Three-index inequalities that P, Q and G leave violated

Example 1: phosphine oxide, in 6-31G*

Phosphine oxide (H₃OP, SMILES O=[PH3]). Its nuclei are fixed at these points, in Å:
O 0 1.074 0
P 0 −0.379 0
H3 0.627 −0.971 1.086
H4 −1.254 −0.971 0
H5 0.627 −0.971 −1.086
We keep 14 electrons in 32 localized RHF/6-31G* orbitals, and freeze 12 core electrons. Filled in Hartree–Fock: 1 = sp(O), 2 = px(O), 3 = pz(O), 4 = σ(O–P), 5 = σ(P–H3), 6 = σ(P–H4), 7 = σ(P–H5). Empty: 8 = σ*(O–P), 9 = σ*(P–H3), 10 = σ*(P–H4), 11 = σ*(P–H5). Outer (empty, and beyond the valence shells): 12–20 = s, px, py, pz, dxy, dyz, dz², dxz, dx²−y² on O; 21–29 = s, px, py, pz, dxy, dyz, dz², dxz, dx²−y² on P; 30 = s on H3; 31 = s on H4; 32 = s on H5.

H is the Hamiltonian in these orbitals, defined by its integrals rounded to doubles, and E₀ is its lowest singlet energy, in this finite basis and not the continuum. Energies are in millihartree, measured from the Hartree–Fock energy, rounded to −417.30383 hartree. Hartree–Fock means the solution that our iterations reach, which need not be the lowest. Bounds are proved, rounding errors included, and other numbers are only computed. The bounds are rounded outwards, and the windows between them come from the printed numbers. A solve can stop short of its optimum, usually by under 0.1 millihartree, so two solves of the same program can differ slightly.

A lower bound L comes from a semidefinite program that writes H − L as a sum of squares, plus terms that vanish at this electron number and spin. The P, Q and G conditions supply the squares O†O in which O is a sum of terms a_p a_q (P), of terms a†_p a†_q (Q), or of terms a†_p a_q and a constant (G). The T2′ condition supplies (C + u)†(C + u) + (C + v)(C + v)†, whose three-body parts cancel. Here C is a sum of cubic terms a†_p a_q a_r, and u and v are sums of single annihilators. The T1 condition supplies C†C + CC† with C a sum of terms a_p a_q a_r. For a singlet, T1 and T2′ each split by the spin of C, into a doublet and a quartet part. The quartet part of T2′ has no u or v, so it is plain T2. The dual program minimizes the energy over one- and two-electron density matrices that give the vanishing terms a zero mean and no allowed square a negative one. No real state need have these relaxed density matrices. A square's mean is a quadratic form in its coefficients, so each condition says that this form's matrix has no negative eigenvalue. To write it, we normal-order the terms with respect to Hartree–Fock, and count distinct products of spin-orbital operators as orthonormal.

An upper bound comes from a trial state, for which we try two or more choices of orbitals and starting point, suggested by a rough solve with the whole T2′ doublet, and keep the most promising. Apart from the bound, we compute the state's second-order perturbation correction, from a random sample of its terms if there are too many to sum.

A selected-CI trial state of about 500,000 determinants in localized orbitals gives E₀ ≤ −300.3, and second-order perturbation theory would lower its energy by 7.6. P, Q and G give E₀ ≥ −400.4, so the window between the bounds is 100.1 wide.

We show by hand that no state has the relaxed density matrices of P, Q and G. Any C that is cubic in creators and annihilators has {C†, C} = C†C + CC† ≥ 0, and this anticommutator is at most a two-electron operator. To find short C that violate it, we take the terms that weigh most in the lowest eigenvectors of the T1 and T2 matrices, up to 900 for each spin and symmetry, and run a beam search over sums of up to four of them. Here are a few, picked for both violation and variety, with their coefficients rounded to integers. Spin orbitals are written as an orbital's number and a spin, n is a†a, and means are in thousandths. Everything is real, so ⟨{B†, A}⟩ = ⟨{A†, B}⟩.

Inequality 1 is of type T2, on 1 = sp(O), 2 = px(O), 3 = pz(O) and 4 = σ(O–P).
Let A = a†4↓ a3↑ a2↑ and B = a†1↓ a3↑ a2↑.
{A†, A} = n4↓ + n2↑ n3↑ − n2↑ n4↓ − n3↑ n4↓
{B†, B} = n1↓ + n2↑ n3↑ − n1↓ n2↑ − n1↓ n3↑
{A†, B} = a†1↓ a4↓ − n2↑ a†1↓ a4↓ − n3↑ a†1↓ a4↓
operator | trial state | relaxed
n4↓ | 985.61 | 980.76
n2↑ n3↑ | 960.21 | 924.43
n2↑ n4↓ | 967.40 | 949.10
n3↑ n4↓ | 967.35 | 949.10
a†1↓ a4↓ | 5.66 | 7.44
n2↑ a†1↓ a4↓ | 4.92 | 7.72
n3↑ a†1↓ a4↓ | 4.92 | 7.72
n1↓ | 987.52 | 981.33
n1↓ n2↑ | 968.86 | 948.57
n1↓ n3↑ | 968.80 | 948.57
At the relaxed density matrices:
⟨{A†, A}⟩ = 980.76 + 924.43 − 949.10 − 949.10 = 6.99
⟨{B†, B}⟩ = 981.33 + 924.43 − 948.57 − 948.57 = 8.62
⟨{A†, B}⟩ = 7.44 − 7.72 − 7.72 = −8.00
Take C = 6A + 5B. Then ⟨{C†, C}⟩ = 36·6.99 + 25·8.62 − 60·8.00 = −12.86.
That is negative, where the trial state gives 399.47. Imposing T2′ on these triples of orbitals, with every choice of spins and any u and v, raises the lower bound by less than 0.01.

Inequality 2 is of type T2, on 1 = sp(O), 2 = px(O), 4 = σ(O–P), 10 = σ*(P–H4) and 20 = outer dx²−y²(O).
Let A = a†1↓ a2↑ a1↑, B = a†4↓ a2↑ a1↑ and D = a†10↓ a20↑ a1↑.
{A†, A} = n1↓ + n1↑ n2↑ − n1↑ n1↓ − n1↓ n2↑
{B†, B} = n4↓ + n1↑ n2↑ − n1↑ n4↓ − n2↑ n4↓
{D†, D} = n10↓ + n1↑ n20↑ − n1↑ n10↓ − n10↓ n20↑
{A†, B} = a†4↓ a1↓ − n1↑ a†4↓ a1↓ − n2↑ a†4↓ a1↓
{A†, D} = −a†2↑ a†10↓ a1↓ a20↑
{B†, D} = −a†2↑ a†10↓ a4↓ a20↑
operator | trial state | relaxed
n1↓ | 987.52 | 981.33
n1↑ n2↑ | 967.77 | 946.67
n1↑ n1↓ | 979.44 | 974.67
n1↓ n2↑ | 968.86 | 948.57
a†4↓ a1↓ | 5.66 | 7.44
n1↑ a†4↓ a1↓ | 4.61 | 7.08
n2↑ a†4↓ a1↓ | 4.92 | 7.72
a†2↑ a†10↓ a1↓ a20↑ | 0.56 | 0.94
n4↓ | 985.61 | 980.76
n1↑ n4↓ | 974.16 | 967.25
n2↑ n4↓ | 967.40 | 949.10
a†2↑ a†10↓ a4↓ a20↑ | −0.13 | −0.27
n10↓ | 14.96 | 25.14
n1↑ n20↑ | 1.50 | 1.09
n1↑ n10↓ | 14.27 | 20.89
n10↓ n20↑ | 0.10 | 1.04
At the relaxed density matrices:
⟨{A†, A}⟩ = 981.33 + 946.67 − 974.67 − 948.57 = 4.76
⟨{B†, B}⟩ = 980.76 + 946.67 − 967.25 − 949.10 = 11.08
⟨{D†, D}⟩ = 25.14 + 1.09 − 20.89 − 1.04 = 4.30
⟨{A†, B}⟩ = 7.44 − 7.08 − 7.72 = −7.36
⟨{A†, D}⟩ = −0.94
⟨{B†, D}⟩ = 0.27
Take C = 5A + 3B + D. Then ⟨{C†, C}⟩ = 25·4.76 + 9·11.08 + 4.30 − 30·7.36 − 10·0.94 + 6·0.27 = −5.56.
That is negative, where the trial state gives 162.30. Imposing T2′ on these triples of orbitals, with every choice of spins and any u and v, raises the lower bound by less than 0.01.

Inequality 3 is of type T2, on 1 = sp(O), 3 = pz(O), 4 = σ(O–P), 10 = σ*(P–H4) and 19 = outer dxz(O).
Let A = a†1↓ a3↑ a1↑, B = a†4↓ a3↑ a1↑ and D = a†10↓ a19↑ a1↑.
{A†, A} = n1↓ + n1↑ n3↑ − n1↑ n1↓ − n1↓ n3↑
{B†, B} = n4↓ + n1↑ n3↑ − n1↑ n4↓ − n3↑ n4↓
{D†, D} = n10↓ + n1↑ n19↑ − n1↑ n10↓ − n10↓ n19↑
{A†, B} = a†4↓ a1↓ − n1↑ a†4↓ a1↓ − n3↑ a†4↓ a1↓
{A†, D} = −a†3↑ a†10↓ a1↓ a19↑
{B†, D} = −a†3↑ a†10↓ a4↓ a19↑
operator | trial state | relaxed
n1↓ | 987.52 | 981.33
n1↑ n3↑ | 967.71 | 946.67
n1↑ n1↓ | 979.44 | 974.67
n1↓ n3↑ | 968.80 | 948.57
a†4↓ a1↓ | 5.66 | 7.44
n1↑ a†4↓ a1↓ | 4.61 | 7.08
n3↑ a†4↓ a1↓ | 4.92 | 7.72
a†3↑ a†10↓ a1↓ a19↑ | 0.53 | 0.90
n4↓ | 985.61 | 980.76
n1↑ n4↓ | 974.16 | 967.25
n3↑ n4↓ | 967.35 | 949.10
a†3↑ a†10↓ a4↓ a19↑ | −0.10 | −0.18
n10↓ | 14.96 | 25.14
n1↑ n19↑ | 2.05 | 1.81
n1↑ n10↓ | 14.27 | 20.89
n10↓ n19↑ | 0.10 | 1.19
At the relaxed density matrices:
⟨{A†, A}⟩ = 981.33 + 946.67 − 974.67 − 948.57 = 4.76
⟨{B†, B}⟩ = 980.76 + 946.67 − 967.25 − 949.10 = 11.08
⟨{D†, D}⟩ = 25.14 + 1.81 − 20.89 − 1.19 = 4.87
⟨{A†, B}⟩ = 7.44 − 7.08 − 7.72 = −7.36
⟨{A†, D}⟩ = −0.90
⟨{B†, D}⟩ = 0.18
Take C = 6A + 4B + D. Then ⟨{C†, C}⟩ = 36·4.76 + 16·11.08 + 4.87 − 48·7.36 − 12·0.90 + 8·0.18 = −9.13.
That is negative, where the trial state gives 251.92. Imposing T2′ on these triples of orbitals, with every choice of spins and any u and v, raises the lower bound by less than 0.01.

Now we try longer operators. For each condition below we find the lowest eigenvector of its whole matrix at the relaxed density matrices of P, Q and G. We rank its cubic terms by their squared coefficient times their diagonal element's height above that eigenvalue. We take the highest, with every choice of spins on the same orbitals, and impose the condition on those alone, with any u and v for T2′. The eigenvalues are those of that smaller matrix, in thousandths. A negative eigenvalue is a violation, and any above −0.05 is shown as 0.

T1 quartet:
cubic terms | lowest eigenvalue | fifth | E₀ ≥ | gain
10 | 0 | 0 | −400.4 | 0.0
30 | −1.5 | 0 | −400.4 | 0.0
100 | −2.4 | 0 | −400.3 | 0.1
300 | −3.2 | 0 | −400.2 | 0.2
1000 | −3.6 | −0.9 | −400.1 | 0.3
4960 (all) | −3.7 | −2.9 | −399.0 | 1.4

T2′ doublet:
cubic terms | lowest eigenvalue | fifth | E₀ ≥ | gain
13 | 0 | 0 | −400.4 | 0.0
45 | −6.4 | 0 | −400.2 | 0.2
162 | −14.6 | 0 | −399.2 | 1.2
488 | −21.8 | −2.5 | −397.0 | 3.4
1522 | −28.0 | −9.9 | −391.3 | 9.1
4365 | −31.4 | −19.1 | −377.8 | 22.6
32768 (all) | −32.9 | −26.8 | −312.1 | 88.3

Example 2: the hydroperoxide ion with its O1–H bond stretched to 1.45 Å, in cc-pVDZ

The definitions and methods carry over from above, with every symbol now referring to this example.

The hydroperoxide ion (HO₂⁻, SMILES O[O-], with its heavy atoms numbered from the left), with its O1–H bond stretched from 0.96 to 1.45 Å. Its nuclei are fixed at these points, in Å:
O1 0.147 0.659 0
O2 0.009 −0.791 0
H −1.248 1.055 0
We keep 14 electrons in 31 localized RHF/cc-pVDZ orbitals, and freeze 4 core electrons. Filled in Hartree–Fock: 1 = s(O1), 2 = pz(O1), 3 = σ(O1–O2), 4 = σ(O1–H), 5 = s(O2), 6 = p(O2), 7 = pz(O2). Empty: 8 = σ*(O1–O2), 9 = σ*(O1–H). Outer (empty, and beyond the valence shells): 10–18 = s, px, py, pz, dxy, dyz, dz², dxz, dx²−y² on O1; 19–27 = s, px, py, pz, dxy, dyz, dz², dxz, dx²−y² on O2; 28–31 = s, px, py, pz on H.

Energies are in millihartree, measured from the Hartree–Fock energy, rounded to −150.04675 hartree.

A selected-CI trial state of about 2 million determinants in localized orbitals gives E₀ ≤ −430.6, and second-order perturbation theory would lower its energy by 2.7. P, Q and G give E₀ ≥ −561.0, so the window between the bounds is 130.4 wide.

Inequality 1 is of type T2, on 4 = σ(O1–H), 7 = pz(O2) and 9 = σ*(O1–H).
Let C = a†7↓ a9↑ a4↑.
{C†, C} = n7↓ + n4↑ n9↑ − n4↑ n7↓ − n7↓ n9↑
operator | trial state | relaxed
n7↓ | 985.8 | 879.7
n4↑ n9↑ | 45.8 | 174.4
n4↑ n7↓ | 922.8 | 837.9
n7↓ n9↑ | 99.8 | 228.9
At the relaxed density matrices:
⟨{C†, C}⟩ = 879.7 + 174.4 − 837.9 − 228.9 = −12.7
That is negative, where the trial state gives 9.0. Imposing T2′ on this triple of orbitals, with every choice of spins and any u and v, raises the lower bound by 0.24.

Inequality 2 is of type T2, on 4 = σ(O1–H), 7 = pz(O2) and 9 = σ*(O1–H).
Let C = a†7↓ a4↓ a9↑.
{C†, C} = n7↓ + n4↓ n9↑ − n7↓ n9↑ − n4↓ n7↓
operator | trial state | relaxed
n7↓ | 985.8 | 879.7
n4↓ n9↑ | 49.5 | 177.2
n7↓ n9↑ | 99.8 | 228.9
n4↓ n7↓ | 922.7 | 835.7
At the relaxed density matrices:
⟨{C†, C}⟩ = 879.7 + 177.2 − 228.9 − 835.7 = −7.7
That is negative, where the trial state gives 12.8. Imposing T2′ on this triple of orbitals, with every choice of spins and any u and v, raises the lower bound by 0.24.

Inequality 3 is of type T1, on 2 = pz(O1), 7 = pz(O2), 13 = outer pz(O1) and 22 = outer pz(O2).
Let A = a13↑ a7↑ a2↑ and B = a22↑ a7↑ a2↑.
{A†, A} = 1 − n2↑ − n7↑ − n13↑ + n2↑ n7↑ + n2↑ n13↑ + n7↑ n13↑
{B†, B} = 1 − n2↑ − n7↑ − n22↑ + n2↑ n7↑ + n2↑ n22↑ + n7↑ n22↑
{A†, B} = −a†13↑ a22↑ + n2↑ a†13↑ a22↑ + n7↑ a†13↑ a22↑
operator | trial state | relaxed
n2↑ | 985.5 | 926.6
n7↑ | 985.8 | 879.7
n13↑ | 9.0 | 11.0
n2↑ n7↑ | 971.5 | 807.4
n2↑ n13↑ | 0.9 | 0.5
n7↑ n13↑ | 8.6 | 4.7
a†13↑ a22↑ | 1.5 | 2.5
n2↑ a†13↑ a22↑ | 0.9 | 0.3
n7↑ a†13↑ a22↑ | 0.7 | 0.4
n22↑ | 8.9 | 10.6
n2↑ n22↑ | 8.6 | 4.9
n7↑ n22↑ | 0.8 | 0.6
At the relaxed density matrices:
⟨{A†, A}⟩ = 1000 − 926.6 − 879.7 − 11.0 + 807.4 + 0.5 + 4.7 = −4.7
⟨{B†, B}⟩ = 1000 − 926.6 − 879.7 − 10.6 + 807.4 + 4.9 + 0.6 = −4.0
⟨{A†, B}⟩ = −2.5 + 0.3 + 0.4 = −1.8
Take C = A + B. Then ⟨{C†, C}⟩ = −4.7 − 4.0 − 2·1.8 = −12.3.
That is negative, where the trial state gives 1.6. Imposing T1 on these triples of orbitals, with every choice of spins, raises the lower bound by 0.21.

Inequality 4 is of type T1, on 2 = pz(O1), 7 = pz(O2) and 13 = outer pz(O1).
Let A = a13↑ a2↑ a7↓ and B = a13↑ a7↑ a2↓.
{A†, A} = 1 − n2↑ − n13↑ − n7↓ + n2↑ n13↑ + n2↑ n7↓ + n7↓ n13↑
{B†, B} = 1 − n7↑ − n13↑ − n2↓ + n7↑ n13↑ + n2↓ n7↑ + n2↓ n13↑
{A†, B} = a†2↑ a†7↓ a2↓ a7↑
operator | trial state | relaxed
n2↑ | 985.47 | 926.62
n13↑ | 8.95 | 10.99
n7↓ | 985.80 | 879.70
n2↑ n13↑ | 0.89 | 0.54
n2↑ n7↓ | 971.66 | 818.55
n7↓ n13↑ | 8.79 | 6.46
a†2↑ a†7↓ a2↓ a7↑ | 0.17 | 11.17
n7↑ | 985.80 | 879.70
n2↓ | 985.47 | 926.62
n7↑ n13↑ | 8.61 | 4.67
n2↓ n7↑ | 971.66 | 818.55
n2↓ n13↑ | 5.81 | 5.54
At the relaxed density matrices:
⟨{A†, A}⟩ = 1000 − 926.62 − 10.99 − 879.70 + 0.54 + 818.55 + 6.46 = 8.24
⟨{B†, B}⟩ = 1000 − 879.70 − 10.99 − 926.62 + 4.67 + 818.55 + 5.54 = 11.45
⟨{A†, B}⟩ = 11.17
Take C = A − B. Then ⟨{C†, C}⟩ = 8.24 + 11.45 − 2·11.17 = −2.65.
That is negative, where the trial state gives 6.64. Imposing T1 on these triples of orbitals, with every choice of spins, raises the lower bound by 0.10.

Inequality 5 is of type T2, on 2 = pz(O1), 7 = pz(O2), 9 = σ*(O1–H) and 22 = outer pz(O2).
Let A = a†9↓ a22↑ a7↑ and B = a†9↓ a22↑ a2↑.
{A†, A} = n9↓ + n7↑ n22↑ − n7↑ n9↓ − n9↓ n22↑
{B†, B} = n9↓ + n2↑ n22↑ − n2↑ n9↓ − n9↓ n22↑
{A†, B} = n22↑ a†7↑ a2↑ − n9↓ a†7↑ a2↑
operator | trial state | relaxed
n9↓ | 101.6 | 235.9
n7↑ n22↑ | 0.8 | 0.6
n7↑ n9↓ | 99.8 | 228.9
n9↓ n22↑ | 1.2 | 7.6
n22↑ a†7↑ a2↑ | 0.7 | 0.4
n9↓ a†7↑ a2↑ | 0.6 | 8.5
n2↑ n22↑ | 8.6 | 4.9
n2↑ n9↓ | 98.0 | 206.5
At the relaxed density matrices:
⟨{A†, A}⟩ = 235.9 + 0.6 − 228.9 − 7.6 = 0.0
⟨{B†, B}⟩ = 235.9 + 4.9 − 206.5 − 7.6 = 26.7
⟨{A†, B}⟩ = 0.4 − 8.5 = −8.1
Take C = 3A + B. Then ⟨{C†, C}⟩ = 9·0.0 + 26.7 − 6·8.1 = −21.9.
That is negative, where the trial state gives 24.2. Imposing T2′ on these triples of orbitals, with every choice of spins and any u and v, raises the lower bound by 0.02.

Inequality 6 is of type T2, on 2 = pz(O1), 4 = σ(O1–H), 6 = p(O2), 7 = pz(O2) and 9 = σ*(O1–H).
Let A = a†7↑ a9↑ a4↑, B = a†7↓ a9↓ a4↑ and D = a†2↓ a6↓ a4↑.
{A†, A} = n7↑ − n4↑ n7↑ + n4↑ n9↑ − n7↑ n9↑
{B†, B} = n7↓ − n4↑ n7↓ + n4↑ n9↓ − n7↓ n9↓
{D†, D} = n2↓ − n2↓ n4↑ + n4↑ n6↓ − n2↓ n6↓
{A†, B} = a†9↑ a†7↓ a9↓ a7↑
{A†, D} = a†9↑ a†2↓ a6↓ a7↑
{B†, D} = a†2↓ a†9↓ a7↓ a6↓
operator | trial state | relaxed
n7↑ | 985.80 | 879.70
n4↑ n7↑ | 922.74 | 835.74
n4↑ n9↑ | 45.76 | 174.41
n7↑ n9↑ | 99.95 | 148.94
a†9↑ a†7↓ a9↓ a7↑ | −0.12 | 79.94
a†9↑ a†2↓ a6↓ a7↑ | 0.02 | 6.47
n7↓ | 985.80 | 879.70
n4↑ n7↓ | 922.77 | 837.91
n4↑ n9↓ | 49.50 | 177.16
n7↓ n9↓ | 99.95 | 148.94
a†2↓ a†9↓ a7↓ a6↓ | 0.14 | −1.26
n2↓ | 985.47 | 926.62
n2↓ n4↑ | 924.23 | 880.53
n4↑ n6↓ | 891.32 | 868.49
n2↓ n6↓ | 933.38 | 856.88
At the relaxed density matrices:
⟨{A†, A}⟩ = 879.70 − 835.74 + 174.41 − 148.94 = 69.43
⟨{B†, B}⟩ = 879.70 − 837.91 + 177.16 − 148.94 = 70.01
⟨{D†, D}⟩ = 926.62 − 880.53 + 868.49 − 856.88 = 57.70
⟨{A†, B}⟩ = 79.94
⟨{A†, D}⟩ = 6.47
⟨{B†, D}⟩ = −1.26
Take C = 5A − 5B − D. Then ⟨{C†, C}⟩ = 25·69.43 + 25·70.01 + 57.70 − 50·79.94 − 10·6.47 − 10·1.26 = −530.60.
That is negative, where the trial state gives 562.63. Imposing T2′ on these triples of orbitals, with every choice of spins and any u and v, raises the lower bound by 0.30.

Inequality 7 is of type T1, on 4 = σ(O1–H), 6 = p(O2), 9 = σ*(O1–H) and 28 = outer s(H).
Let A = a9↑ a4↑ a9↓, B = a9↑ a4↑ a28↓, D = a9↑ a6↑ a9↓ and F = a9↑ a4↑ a6↓.
{A†, A} = 1 − n4↑ − n9↑ − n9↓ + n4↑ n9↑ + n4↑ n9↓ + n9↑ n9↓
{B†, B} = 1 − n4↑ − n9↑ − n28↓ + n4↑ n9↑ + n4↑ n28↓ + n9↑ n28↓
{D†, D} = 1 − n6↑ − n9↑ − n9↓ + n6↑ n9↑ + n6↑ n9↓ + n9↑ n9↓
{F†, F} = 1 − n4↑ − n9↑ − n6↓ + n4↑ n9↑ + n4↑ n6↓ + n6↓ n9↑
{A†, B} = −a†9↓ a28↓ + n4↑ a†9↓ a28↓ + n9↑ a†9↓ a28↓
{A†, D} = −a†4↑ a6↑ + n9↑ a†4↑ a6↑ + n9↓ a†4↑ a6↑
{A†, F} = −a†9↓ a6↓ + n4↑ a†9↓ a6↓ + n9↑ a†9↓ a6↓
{B†, D} = a†4↑ a†28↓ a9↓ a6↑
{B†, F} = −a†28↓ a6↓ + n4↑ a†28↓ a6↓ + n9↑ a†28↓ a6↓
{D†, F} = a†6↑ a†9↓ a6↓ a4↑
operator | trial state | relaxed
n4↑ | 936.03 | 935.78
n9↑ | 101.59 | 235.89
n9↓ | 101.59 | 235.89
n4↑ n9↑ | 45.76 | 174.41
n4↑ n9↓ | 49.50 | 177.16
n9↑ n9↓ | 64.91 | 65.77
a†9↓ a28↓ | −8.41 | −48.13
n4↑ a†9↓ a28↓ | −7.63 | −43.30
n9↑ a†9↓ a28↓ | −1.75 | −4.61
a†4↑ a6↑ | −15.88 | −25.83
n9↑ a†4↑ a6↑ | −15.12 | −23.80
n9↓ a†4↑ a6↑ | −19.55 | −24.81
a†9↓ a6↓ | −113.39 | −79.87
n4↑ a†9↓ a6↓ | −110.68 | −79.56
n9↑ a†9↓ a6↓ | 7.55 | 30.92
n28↓ | 2.82 | 16.65
n4↑ n28↓ | 1.84 | 11.63
n9↑ n28↓ | 0.34 | 1.82
a†4↑ a†28↓ a9↓ a6↑ | 1.04 | 3.96
a†28↓ a6↓ | 26.44 | 17.08
n4↑ a†28↓ a6↓ | 25.17 | 17.14
n9↑ a†28↓ a6↓ | −0.53 | −7.22
n6↑ | 947.04 | 916.23
n6↑ n9↑ | 62.86 | 165.84
n6↑ n9↓ | 88.80 | 212.93
a†6↑ a†9↓ a6↓ a4↑ | −12.18 | −5.64
n6↓ | 947.04 | 916.23
n4↑ n6↓ | 891.32 | 868.49
n6↓ n9↑ | 88.80 | 212.93
At the relaxed density matrices:
⟨{A†, A}⟩ = 1000 − 935.78 − 235.89 − 235.89 + 174.41 + 177.16 + 65.77 = 9.78
⟨{B†, B}⟩ = 1000 − 935.78 − 235.89 − 16.65 + 174.41 + 11.63 + 1.82 = −0.46
⟨{D†, D}⟩ = 1000 − 916.23 − 235.89 − 235.89 + 165.84 + 212.93 + 65.77 = 56.53
⟨{F†, F}⟩ = 1000 − 935.78 − 235.89 − 916.23 + 174.41 + 868.49 + 212.93 = 167.93
⟨{A†, B}⟩ = 48.13 − 43.30 − 4.61 = 0.22
⟨{A†, D}⟩ = 25.83 − 23.80 − 24.81 = −22.78
⟨{A†, F}⟩ = 79.87 − 79.56 + 30.92 = 31.23
⟨{B†, D}⟩ = 3.96
⟨{B†, F}⟩ = −17.08 + 17.14 − 7.22 = −7.16
⟨{D†, F}⟩ = −5.64
Take C = 4A − 3B + 2D − F. Then ⟨{C†, C}⟩ = 16·9.78 − 9·0.46 + 4·56.53 + 167.93 − 24·0.22 − 16·22.78 − 8·31.23 − 12·3.96 − 6·7.16 + 4·5.64 = −141.13.
That is negative, where the trial state gives 375.48. Imposing T1 on these triples of orbitals, with every choice of spins, raises the lower bound by 0.14.

Now we try longer operators.

T1 quartet:
cubic terms | lowest eigenvalue | fifth | E₀ ≥ | gain
10 | −6.8 | 0 | −560.7 | 0.3
30 | −6.9 | 0 | −560.7 | 0.3
100 | −7.2 | −0.3 | −560.6 | 0.4
300 | −7.4 | −1.3 | −560.4 | 0.6
1000 | −7.5 | −2.2 | −559.9 | 1.1
4495 (all) | −7.5 | −4.2 | −558.0 | 3.0

T2 quartet:
cubic terms | lowest eigenvalue | fifth | E₀ ≥ | gain
10 | −17.3 | 0 | −560.5 | 0.5
30 | −18.9 | 0 | −560.4 | 0.6
100 | −20.0 | 0 | −560.3 | 0.7
300 | −20.6 | −2.4 | −559.9 | 1.1
1000 | −20.8 | −5.2 | −558.5 | 2.5
3000 | −20.9 | −7.7 | −551.0 | 10.0
14415 (all) | −20.9 | −11.0 | −523.6 | 37.4

T2′ doublet:
cubic terms | lowest eigenvalue | fifth | E₀ ≥ | gain
17 | −10.3 | 0 | −560.8 | 0.2
46 | −21.0 | 0 | −560.2 | 0.8
151 | −32.3 | −1.4 | −558.6 | 2.4
441 | −39.9 | −9.4 | −555.2 | 5.8
1469 | −44.9 | −16.8 | −541.1 | 19.9
4221 | −47.0 | −23.4 | −510.5 | 50.5
29791 (all) | −47.5 | −28.7 | −439.5 | 121.5

Example 3: nitrous oxide with its N1–N2 bond stretched to 1.55 Å, in 6-31G*

The definitions and methods carry over from above, with every symbol now referring to this example.

Nitrous oxide (N₂O, SMILES [N-]=[N+]=O, with its heavy atoms numbered from the left), with its N1–N2 bond stretched from 1.11 to 1.55 Å. Its nuclei are fixed at these points, in Å:
N1 0 0 1.475
N2 0 0 −0.075
O 0 0 −1.225
We keep 16 electrons in 39 localized RHF/6-31G* orbitals, and freeze 6 core electrons. Filled in Hartree–Fock: 1 = s(N1), 2 = σ(N1–N2), 3 = πx(N1–N2), 4 = πy(N1–N2), 5 = σ(N2–O), 6 = πx(N2–O), 7 = πy(N2–O), 8 = sp(O). Empty: 9 = σ*(N1–N2), 10 = πx*(N1–N2–O), 11 = πy*(N1–N2–O), 12 = σ*(N2–O). Outer (empty, and beyond the valence shells): 13–21 = s, px, py, pz, dxy, dyz, dz², dxz, dx²−y² on N1; 22–30 = s, px, py, pz, dxy, dyz, dz², dxz, dx²−y² on N2; 31–39 = s, px, py, pz, dxy, dyz, dz², dxz, dx²−y² on O.

Energies are in millihartree, measured from the Hartree–Fock energy, rounded to −183.46096 hartree.

A selected-CI trial state of about 2 million determinants in localized orbitals gives E₀ ≤ −603.5, and second-order perturbation theory would lower its energy by 13.1. P, Q and G give E₀ ≥ −802.1, so the window between the bounds is 198.6 wide.

Inequality 1 is of type T1, on 2 = σ(N1–N2), 5 = σ(N2–O), 9 = σ*(N1–N2) and 12 = σ*(N2–O).
Let A = a12↑ a9↑ a5↑ and B = a12↑ a9↑ a2↑.
{A†, A} = 1 − n5↑ − n9↑ − n12↑ + n5↑ n9↑ + n5↑ n12↑ + n9↑ n12↑
{B†, B} = 1 − n2↑ − n9↑ − n12↑ + n2↑ n9↑ + n2↑ n12↑ + n9↑ n12↑
{A†, B} = −a†5↑ a2↑ + n9↑ a†5↑ a2↑ + n12↑ a†5↑ a2↑
operator | trial state | relaxed
n5↑ | 983.7 | 980.5
n9↑ | 40.1 | 68.7
n12↑ | 14.8 | 23.5
n5↑ n9↑ | 36.9 | 60.7
n5↑ n12↑ | 6.0 | 8.5
n9↑ n12↑ | 0.7 | 4.2
a†5↑ a2↑ | 8.7 | 8.3
n9↑ a†5↑ a2↑ | 6.7 | 10.7
n12↑ a†5↑ a2↑ | 1.8 | 2.4
n2↑ | 964.2 | 955.5
n2↑ n9↑ | 16.3 | 29.6
n2↑ n12↑ | 12.8 | 15.7
At the relaxed density matrices:
⟨{A†, A}⟩ = 1000 − 980.5 − 68.7 − 23.5 + 60.7 + 8.5 + 4.2 = 0.7
⟨{B†, B}⟩ = 1000 − 955.5 − 68.7 − 23.5 + 29.6 + 15.7 + 4.2 = 1.8
⟨{A†, B}⟩ = −8.3 + 10.7 + 2.4 = 4.8
Take C = A − B. Then ⟨{C†, C}⟩ = 0.7 + 1.8 − 2·4.8 = −7.1.
That is negative, where the trial state gives 16.1. Imposing T1 on these triples of orbitals, with every choice of spins, raises the lower bound by 0.10.

Inequality 2 is of type T2, on 2 = σ(N1–N2), 3 = πx(N1–N2), 4 = πy(N1–N2), 9 = σ*(N1–N2) and 11 = πy*(N1–N2–O).
Let A = a†2↓ a4↑ a3↑, B = a†9↓ a11↑ a3↑ and D = a†9↓ a4↑ a3↑.
{A†, A} = n2↓ + n3↑ n4↑ − n2↓ n3↑ − n2↓ n4↑
{B†, B} = n9↓ + n3↑ n11↑ − n3↑ n9↓ − n9↓ n11↑
{D†, D} = n9↓ + n3↑ n4↑ − n3↑ n9↓ − n4↑ n9↓
{A†, B} = −a†4↑ a†9↓ a2↓ a11↑
{A†, D} = a†9↓ a2↓ − n3↑ a†9↓ a2↓ − n4↑ a†9↓ a2↓
{B†, D} = n3↑ a†11↑ a4↑ − n9↓ a†11↑ a4↑
operator | trial state | relaxed
n2↓ | 964.16 | 955.50
n3↑ n4↑ | 843.76 | 733.03
n2↓ n3↑ | 891.07 | 841.08
n2↓ n4↑ | 891.07 | 841.08
a†4↑ a†9↓ a2↓ a11↑ | 12.56 | 15.99
a†9↓ a2↓ | 70.19 | 80.18
n3↑ a†9↓ a2↓ | 62.91 | 69.82
n4↑ a†9↓ a2↓ | 62.91 | 69.82
n9↓ | 40.13 | 68.74
n3↑ n11↑ | 83.88 | 118.04
n3↑ n9↓ | 28.83 | 41.13
n9↓ n11↑ | 11.22 | 27.99
n3↑ a†11↑ a4↑ | −53.64 | −44.46
n9↓ a†11↑ a4↑ | −5.25 | −7.84
n4↑ n9↓ | 28.82 | 41.13
At the relaxed density matrices:
⟨{A†, A}⟩ = 955.50 + 733.03 − 841.08 − 841.08 = 6.37
⟨{B†, B}⟩ = 68.74 + 118.04 − 41.13 − 27.99 = 117.66
⟨{D†, D}⟩ = 68.74 + 733.03 − 41.13 − 41.13 = 719.51
⟨{A†, B}⟩ = −15.99
⟨{A†, D}⟩ = 80.18 − 69.82 − 69.82 = −59.46
⟨{B†, D}⟩ = −44.46 + 7.84 = −36.62
Take C = 10A + 2B + D. Then ⟨{C†, C}⟩ = 100·6.37 + 4·117.66 + 719.51 − 40·15.99 − 20·59.46 − 4·36.62 = −148.13.
That is negative, where the trial state gives 1931.52. Imposing T2′ on these triples of orbitals, with every choice of spins and any u and v, raises the lower bound by less than 0.01.

Inequality 3 is of type T1, on 2 = σ(N1–N2), 5 = σ(N2–O), 9 = σ*(N1–N2) and 12 = σ*(N2–O).
Let A = a9↑ a2↑ a12↓, B = a9↑ a5↑ a12↓, D = a12↑ a9↑ a5↓ and F = a12↑ a2↑ a9↓.
{A†, A} = 1 − n2↑ − n9↑ − n12↓ + n2↑ n9↑ + n2↑ n12↓ + n9↑ n12↓
{B†, B} = 1 − n5↑ − n9↑ − n12↓ + n5↑ n9↑ + n5↑ n12↓ + n9↑ n12↓
{D†, D} = 1 − n9↑ − n12↑ − n5↓ + n9↑ n12↑ + n5↓ n9↑ + n5↓ n12↑
{F†, F} = 1 − n2↑ − n12↑ − n9↓ + n2↑ n12↑ + n2↑ n9↓ + n9↓ n12↑
{A†, B} = −a†2↑ a5↑ + n9↑ a†2↑ a5↑ + n12↓ a†2↑ a5↑
{A†, D} = −a†2↑ a†12↓ a5↓ a12↑
{A†, F} = a†9↑ a†12↓ a9↓ a12↑
{B†, D} = −a†5↑ a†12↓ a5↓ a12↑
{B†, F} = 0
{D†, F} = a†9↑ a†5↓ a9↓ a2↑
operator | trial state | relaxed
n2↑ | 964.16 | 955.50
n9↑ | 40.13 | 68.74
n12↓ | 14.83 | 23.49
n2↑ n9↑ | 16.27 | 29.62
n2↑ n12↓ | 13.66 | 16.00
n9↑ n12↓ | 0.88 | 5.32
a†2↑ a5↑ | 8.74 | 8.31
n9↑ a†2↑ a5↑ | 6.69 | 10.70
n12↓ a†2↑ a5↑ | 0.30 | 0.68
a†2↑ a†12↓ a5↓ a12↑ | −1.54 | −1.77
a†9↑ a†12↓ a9↓ a12↑ | 0.23 | 1.12
n5↑ | 983.70 | 980.46
n5↑ n9↑ | 36.86 | 60.75
n5↑ n12↓ | 11.21 | 13.87
a†5↑ a†12↓ a5↓ a12↑ | 5.22 | 5.35
n12↑ | 14.83 | 23.49
n5↓ | 983.70 | 980.46
n9↑ n12↑ | 0.65 | 4.20
n5↓ n9↑ | 39.19 | 63.26
n5↓ n12↑ | 11.21 | 13.87
a†9↑ a†5↓ a9↓ a2↑ | −5.46 | −7.75
n9↓ | 40.13 | 68.74
n2↑ n12↑ | 12.77 | 15.65
n2↑ n9↓ | 33.00 | 50.16
n9↓ n12↑ | 0.88 | 5.32
At the relaxed density matrices:
⟨{A†, A}⟩ = 1000 − 955.50 − 68.74 − 23.49 + 29.62 + 16.00 + 5.32 = 3.21
⟨{B†, B}⟩ = 1000 − 980.46 − 68.74 − 23.49 + 60.75 + 13.87 + 5.32 = 7.25
⟨{D†, D}⟩ = 1000 − 68.74 − 23.49 − 980.46 + 4.20 + 63.26 + 13.87 = 8.64
⟨{F†, F}⟩ = 1000 − 955.50 − 23.49 − 68.74 + 15.65 + 50.16 + 5.32 = 23.40
⟨{A†, B}⟩ = −8.31 + 10.70 + 0.68 = 3.07
⟨{A†, D}⟩ = 1.77
⟨{A†, F}⟩ = 1.12
⟨{B†, D}⟩ = −5.35
⟨{D†, F}⟩ = −7.75
Take C = 2A − 2B − 2D − F. Then ⟨{C†, C}⟩ = 4·3.21 + 4·7.25 + 4·8.64 + 23.40 − 8·3.07 − 8·1.77 − 4·1.12 − 8·5.35 − 4·7.75 = −17.20.
That is negative, where the trial state gives 102.17. Imposing T1 on these triples of orbitals, with every choice of spins, raises the lower bound by 0.10.

Inequality 4 is of type T2, on 3 = πx(N1–N2), 4 = πy(N1–N2), 6 = πx(N2–O), 7 = πy(N2–O), 10 = πx*(N1–N2–O) and 11 = πy*(N1–N2–O).
Let A = a†10↓ a11↑ a4↑, B = a†6↓ a7↑ a4↑, D = a†10↓ a11↑ a7↑ and F = a†3↓ a7↑ a4↑.
{A†, A} = n10↓ + n4↑ n11↑ − n4↑ n10↓ − n10↓ n11↑
{B†, B} = n6↓ + n4↑ n7↑ − n4↑ n6↓ − n6↓ n7↑
{D†, D} = n10↓ + n7↑ n11↑ − n7↑ n10↓ − n10↓ n11↑
{F†, F} = n3↓ + n4↑ n7↑ − n3↓ n4↑ − n3↓ n7↑
{A†, B} = −a†11↑ a†6↓ a10↓ a7↑
{A†, D} = n11↑ a†4↑ a7↑ − n10↓ a†4↑ a7↑
{A†, F} = −a†11↑ a†3↓ a10↓ a7↑
{B†, D} = a†4↑ a†10↓ a6↓ a11↑
{B†, F} = a†3↓ a6↓ − n4↑ a†3↓ a6↓ − n7↑ a†3↓ a6↓
{D†, F} = a†11↑ a†3↓ a10↓ a4↑
operator | trial state | relaxed
n10↓ | 98.94 | 144.64
n4↑ n11↑ | 31.49 | 40.09
n4↑ n10↓ | 78.94 | 113.53
n10↓ n11↑ | 27.81 | 57.37
a†11↑ a†6↓ a10↓ a7↑ | 12.76 | 21.46
n11↑ a†4↑ a7↑ | 15.75 | 25.36
n10↓ a†4↑ a7↑ | 6.08 | 7.58
a†11↑ a†3↓ a10↓ a7↑ | −6.71 | −7.69
n6↓ | 966.25 | 947.77
n4↑ n7↑ | 884.08 | 827.27
n4↑ n6↓ | 886.93 | 828.89
n6↓ n7↑ | 939.11 | 911.48
a†4↑ a†10↓ a6↓ a11↑ | −6.71 | −7.69
a†3↓ a6↓ | 17.76 | 35.18
n4↑ a†3↓ a6↓ | 13.19 | 28.89
n7↑ a†3↓ a6↓ | 15.36 | 32.28
n7↑ n11↑ | 75.49 | 99.50
n7↑ n10↓ | 90.34 | 122.25
a†11↑ a†3↓ a10↓ a4↑ | 32.29 | 31.92
n3↓ | 916.45 | 862.49
n3↓ n4↑ | 853.59 | 757.59
n3↓ n7↑ | 886.93 | 828.89
At the relaxed density matrices:
⟨{A†, A}⟩ = 144.64 + 40.09 − 113.53 − 57.37 = 13.83
⟨{B†, B}⟩ = 947.77 + 827.27 − 828.89 − 911.48 = 34.67
⟨{D†, D}⟩ = 144.64 + 99.50 − 122.25 − 57.37 = 64.52
⟨{F†, F}⟩ = 862.49 + 827.27 − 757.59 − 828.89 = 103.28
⟨{A†, B}⟩ = −21.46
⟨{A†, D}⟩ = 25.36 − 7.58 = 17.78
⟨{A†, F}⟩ = 7.69
⟨{B†, D}⟩ = −7.69
⟨{B†, F}⟩ = 35.18 − 28.89 − 32.28 = −25.99
⟨{D†, F}⟩ = 31.92
Take C = 6A + 4B − 2D + F. Then ⟨{C†, C}⟩ = 36·13.83 + 16·34.67 + 4·64.52 + 103.28 − 48·21.46 − 24·17.78 + 12·7.69 + 16·7.69 − 8·25.99 − 4·31.92 = −163.12.
That is negative, where the trial state gives 654.09. Imposing T2′ on these triples of orbitals, with every choice of spins and any u and v, raises the lower bound by 0.01.

Now we try longer operators.

T1 doublet:
cubic terms | lowest eigenvalue | fifth | E₀ ≥ | gain
12 | 0 | 0 | −802.1 | 0.0
37 | −9.1 | 0 | −801.9 | 0.2
127 | −13.3 | −1.0 | −801.3 | 0.8
407 | −15.8 | −4.8 | −800.1 | 2.0
1370 | −16.9 | −7.7 | −797.4 | 4.7
19760 (all) | −17.1 | −14.3 | −783.6 | 18.5

T1 quartet:
cubic terms | lowest eigenvalue | fifth | E₀ ≥ | gain
10 | −5.1 | 0 | −801.8 | 0.3
30 | −5.9 | 0 | −801.7 | 0.4
100 | −6.7 | 0 | −801.3 | 0.8
300 | −7.2 | −1.3 | −800.4 | 1.7
1000 | −7.3 | −2.7 | −799.4 | 2.7
9139 (all) | −7.3 | −4.9 | −798.5 | 3.6

T2 quartet:
cubic terms | lowest eigenvalue | fifth | E₀ ≥ | gain
10 | −4.6 | 0 | −802.0 | 0.1
30 | −11.9 | 0 | −801.7 | 0.4
100 | −15.5 | 0 | −801.2 | 0.9
300 | −17.1 | −4.4 | −800.2 | 1.9
1000 | −17.9 | −7.0 | −797.0 | 5.1
3000 | −18.0 | −8.4 | −787.9 | 14.2
28899 (all) | −18.1 | −13.8 | −755.8 | 46.3

T2′ doublet:
cubic terms | lowest eigenvalue | fifth | E₀ ≥ | gain
15 | 0 | 0 | −802.1 | 0.0
45 | −12.9 | 0 | −801.8 | 0.3
146 | −33.3 | −6.1 | −800.3 | 1.8
436 | −43.3 | −15.8 | −795.3 | 6.8
1439 | −49.2 | −20.9 | −780.8 | 21.3
4239 | −51.6 | −23.6 | −756.5 | 45.6
59319 (all) | −52.1 | −43.8 | −629.2 | 172.9